Slowest relaxation of a stirred mixture of 3 species

N particles react by
2A ⇌ A + B, k = 1 forward, 1 back
2A ⇌ 2C, k = 4 forward, 1 back
A + B ⇌ A + C, k = 2 forward, 1 back
A + C ⇌ 2B, k = 1 forward, 2 back
A + C ⇌ 2C, k = 2 forward, 1 back
B + C ⇌ 2C, k = 2 forward, 1 back
at rates k·nn′/N, or k·n(n − 1)/N for like reactants. Bound the master equation's least nonzero decay rate Δ, over all compositions, as N → ∞.

All bounds are rounded outwards (lower ones down, upper ones up). The percentage width comes from the printed bounds.

Write dp/dt = −Hp/N. Detailed balance holds at A:B:C = 1:1:2, so H is similar to a sum of positive terms hᵢⱼ, one for each pair of particles. Two particles: H = [[10,−1,0,0,0,−2], [−2,3,−1,0,0,0], [0,−2,4,−4,0,−2], [0,0,−1,4,0,0], [0,0,0,0,2,−2], [−8,0,−2,0,−2,6]] on AA,AB,AC,BB,BC,CC. So a pair term has norm at most 12.912.

Upper bounds. The fractions obey a′ = −9a² + ab − 3ac + 2b² + 3c², b′ = a² − 3ab + 3ac − 4b² − 2bc + c², c′ = 8a² + 2ab + 2b² + 2bc − 4c². Near an equilibrium, linear observables are eigenfunctions up to an error of order 1/√N, so each nonzero eigenvalue x of the linearized dynamics is at least Δ. Its matrix is minus the Jacobian. For example, by composition A:B:C,
1:1:2 has [[23,−5,−9], [−5,15,−5], [−18,−10,14]]/4, x(x − 5)(x − 8) = 0, so Δ ≤ 5.

Lower bounds. H² sums products of pair terms that coincide (≥ 0), share one particle (T) or are disjoint (R ≥ 0). If T + tR ≥ κH for n particles and some fixed t, averaging over the n-subsets of N particles gives T + tR(n − 3)/(N − 3) ≥ κH(N − 2)/(n − 2). For large N the left side is at most H², so Δ ≥ κ/(n − 2). For n = 3, κ is the least generalized eigenvalue away from the zero mode. On the class of connected states on which H acts:
AAA,AAB,AAC,ABB,ABC,ACC,BBB,BBC,BCC,CCC: H = [[30,−2,0,0,0,−2,0,0,0,0], [−6,16,−2,−2,0,0,0,0,−2,0], [0,−4,18,−4,−1,−2,0,0,0,−6], [0,−2,−2,10,−1,0,0,0,0,0], [0,0,−2,−4,9,−4,−12,0,−2,0], [−24,0,−4,0,−4,14,0,−4,0,−6], [0,0,0,0,−1,0,12,0,0,0], [0,0,0,0,0,−2,0,8,−2,0], [0,−8,0,0,−2,0,0,−4,10,−6], [0,0,−8,0,0,−4,0,0,−4,18]], T = [[606,−66,2,4,4,−56,0,8,4,12], [−198,152,−50,−22,3,10,0,0,−20,24], [12,−100,228,−68,−6,−26,12,8,26,−108], [12,−22,−34,70,−10,6,0,0,0,12], [48,12,−12,−40,72,−58,−156,12,−18,30], [−672,40,−52,24,−58,188,48,−56,32,−108], [0,0,2,0,−13,4,96,0,0,0], [48,0,8,0,6,−28,0,44,−20,18], [48,−80,52,0,−18,32,0,−40,76,−120], [96,64,−144,32,20,−72,0,24,−80,240]], κ = 2.638
So Δ ≥ 2.63.

Lower bounds on Δ as n grows. Knabe's version uses only the n-particle gap ε and the pair term's norm, and the other columns are κ/(n − 2):
n | largest matrix | gap ε of H ≥ | Knabe (ε − 12.912)/(n − 2) | t = 0 | t = 1 | t = 100 | seconds
3 | 10 | 6.447 | none | 2.63 | 2.63 | 2.63 | 0.02
4 | 15 | 13.8 | 0.444 | 3.16 | 4.15 | 4.9967 | 0.02
5 | 21 | 19.84 | 2.30 | 3.47 | 4.84 | 4.9985 | 0.02
7 | 36 | 29.88 | 3.3936 | 3.84 | 4.947 | 4.99930 | 0.03
10 | 66 | 44.9 | 3.9985 | 4.11 | 4.970 | 4.99960 | 0.04
15 | 136 | 69.91 | 4.38 | 4.33 | 4.982 | 4.99977 | 0.09
25 | 351 | 119.9 | 4.65 | 4.50 | 4.9904 | 4.99987 | 0.6

So 4.99987 ≤ Δ ≤ 5, a width of 0.0026% of the upper bound. A worst state (uncertified) at n = 25, t = 100 has mean composition 24:27:49%, against 25:25:50% for the best equilibrium above.